Quantum bond vibrations in a C₁₅H₉⁺ skeleton with one four-membered ring, two six-membered rings and one seven-membered ring

In a Su–Schrieffer–Heeger model without Coulomb terms, 14 π electrons in all, each of spin ½, move on 15 carbon atoms, bonded along 1–2–3–4–5–6–7–1, 2–12–11–10–9–3, 4–8–9, 8–15–14–13–10. The one-electron matrix h has −t on each of the 18 bonds, and each t is the coordinate of its own untruncated oscillator, with the potential (t − 1)²/κ and the quantum ω. In units of an unstrained bond's hopping, κ = 0.4 and ω = 0.1. Enclose the ground energy E, counted from the free oscillators' zero-point energy.

Bounds are rounded outwards (lower ones down, upper ones up), and both terms of a bond's energy are rounded so as to lower it. The tables' gaps come from the printed numbers.

At t = 1, det(x + h) = x¹⁵ − 18x¹³ + 124x¹¹ − 422x⁹ − 2x⁸ + 755x⁷ + 14x⁶ − 694x⁵ − 32x⁴ + 296x³ + 26x² − 45x − 6. The occupied Hückel levels are −2.606, −1.892, −1.776, −1.459, −1.173, −0.821, −0.596, which before rounding give −20.645. A Lewis structure that doubles 1–7, 3–9, 4–8, 5–6, 10–13, 11–12, 14–15, at t = 1.4, gives E ≤ −7·2.4 = −16.8.

At any geometry the electrons' energy is at least −tr|X| − μ, with X = h − μ, and tr|X| ≤ tr(A + XA⁻¹X)/2 for every matrix A > 0. That is quadratic in the t's, so H lies above a set of softened harmonic oscillators. For μ = 0 and a diagonal A, each atom adds −A/2. A bond gains −ct², with c the mean of 1/A on its two atoms, and its ground energy is −c/(1 − κc) + (ω/2)(√(1 − κc) − 1).
A = 2, as in McClelland's bound, gives E ≥ −15·1 − 18(0.625 + 0.0053) = −26.3454. Better, take A = 1.8 on the nine atoms with two bonds and 2.2 on the six atoms with three bonds:
six bonds of type 2–2: c = 5/9, 1 − κc = 7/9, energy −0.7143 − 0.006
six bonds of type 2–3: c = 50/99, 1 − κc = 79/99, energy −0.633 − 0.0054
six bonds of type 3–3: c = 5/11, 1 − κc = 9/11, energy −0.5556 − 0.0048
So E ≥ −(9·1.8 + 6·2.2)/2 − 6·0.7203 − 6·0.6384 − 6·0.5604 = −26.2146.

From above, relaxing the bonds to t = 1 + κp, with p the bond order, moves the levels to −3.15, −2.36, −2.18, −1.81, −1.45, −1.04, −0.80, at an elastic cost of 2.475. From the unrounded levels, that determinant gives E ≤ −23.110, and mixing in states with one phonon and one electron–hole pair gives E ≤ −23.150 (30 ms). The unrounded levels' HOMO–LUMO gap goes from 0.735 to 1.008. The tables give upper minus lower bound relative to the upper bound's gain over Hückel, here 2.505. The choice A = |X|, with μ at the Fermi level, makes the inequality exact at one geometry. At the relaxed one its diagonal is 1.58, 1.96, 1.80, 1.80, 1.64, 1.62, 1.66, 1.84, 1.82, 1.97, 1.62, 1.63, 1.61, 1.68, 1.64. The first two rows are worked above, and each later bound is a separate certificate with a full matrix A.
A | E ≥ | gap
a number | −26.3454 | 128%
by number of bonds | −26.2146 | 122%
|X| with every t ≈ 1.23 | −23.318 | 6.7%
|X| at the relaxed geometry | −23.272 | 4.9%
optimized (0.4 s) | −23.270 | 4.8%

At the relaxed geometry the comparison potential touches the true one and is convex, so for classical nuclei that geometry is the global minimum (to 10⁻⁶ in energy). The optimized A leaves frequencies of 0.71 to 0.91 times ω. Against the determinant it loses 0.160, 1.3% of that in the potential's minimum and 98.7% in zero-point energy, while the phonon admixture gains 0.040. Uncertified:
bonds | Hückel p | relaxed t | mean t in the lower bound
1–2, 10–13 | 0.53 | 1.21 | 1.21
1–7 | 0.68 | 1.27 | 1.27
2–3 | 0.56 | 1.23 | 1.23
2–12 | 0.52 | 1.20 | 1.20
3–4, 8–9 | 0.50 | 1.20 | 1.20
3–9 | 0.40 | 1.16 | 1.16
4–5 | 0.65 | 1.26 | 1.26
4–8 | 0.31 | 1.11 | 1.11
5–6 | 0.63 | 1.25 | 1.25
6–7 | 0.62 | 1.25 | 1.25
8–15 | 0.70 | 1.29 | 1.28
9–10 | 0.58 | 1.24 | 1.24
10–11 | 0.51 | 1.19 | 1.20
11–12 | 0.76 | 1.31 | 1.31
13–14 | 0.73 | 1.30 | 1.29
14–15 | 0.59 | 1.23 | 1.23

one change | range of relaxed t | E ≥, relaxed A | E ≥, optimized A | E ≤ | gap
ω = 0.03 | as above | −23.159 | −23.159 | −23.122 | 1.5%
ω = 0.3 | as above | −23.594 | −23.576 | −23.220 | 14%
ω = 0.5 | as above | −23.916 | −23.871 | −23.278 | 23%
ω = 1 | as above | −24.722 | −24.565 | −23.393 | 43%
κ = 0.1 | 1.03 to 1.08 | −21.304 | −21.304 | −21.271 | 5.3%
κ = 0.2 | 1.06 to 1.16 | −21.962 | −21.961 | −21.897 | 5.1%
κ = 0.3 | 1.08 to 1.23 | −22.617 | −22.616 | −22.524 | 4.9%
κ = 1.2 | 1.26 to 1.99 | −28.491 | −28.478 | −28.180 | 4.0%
κ = 1.5 | 1.30 to 2.26 | unstable | −30.436 | −30.077 | 3.8%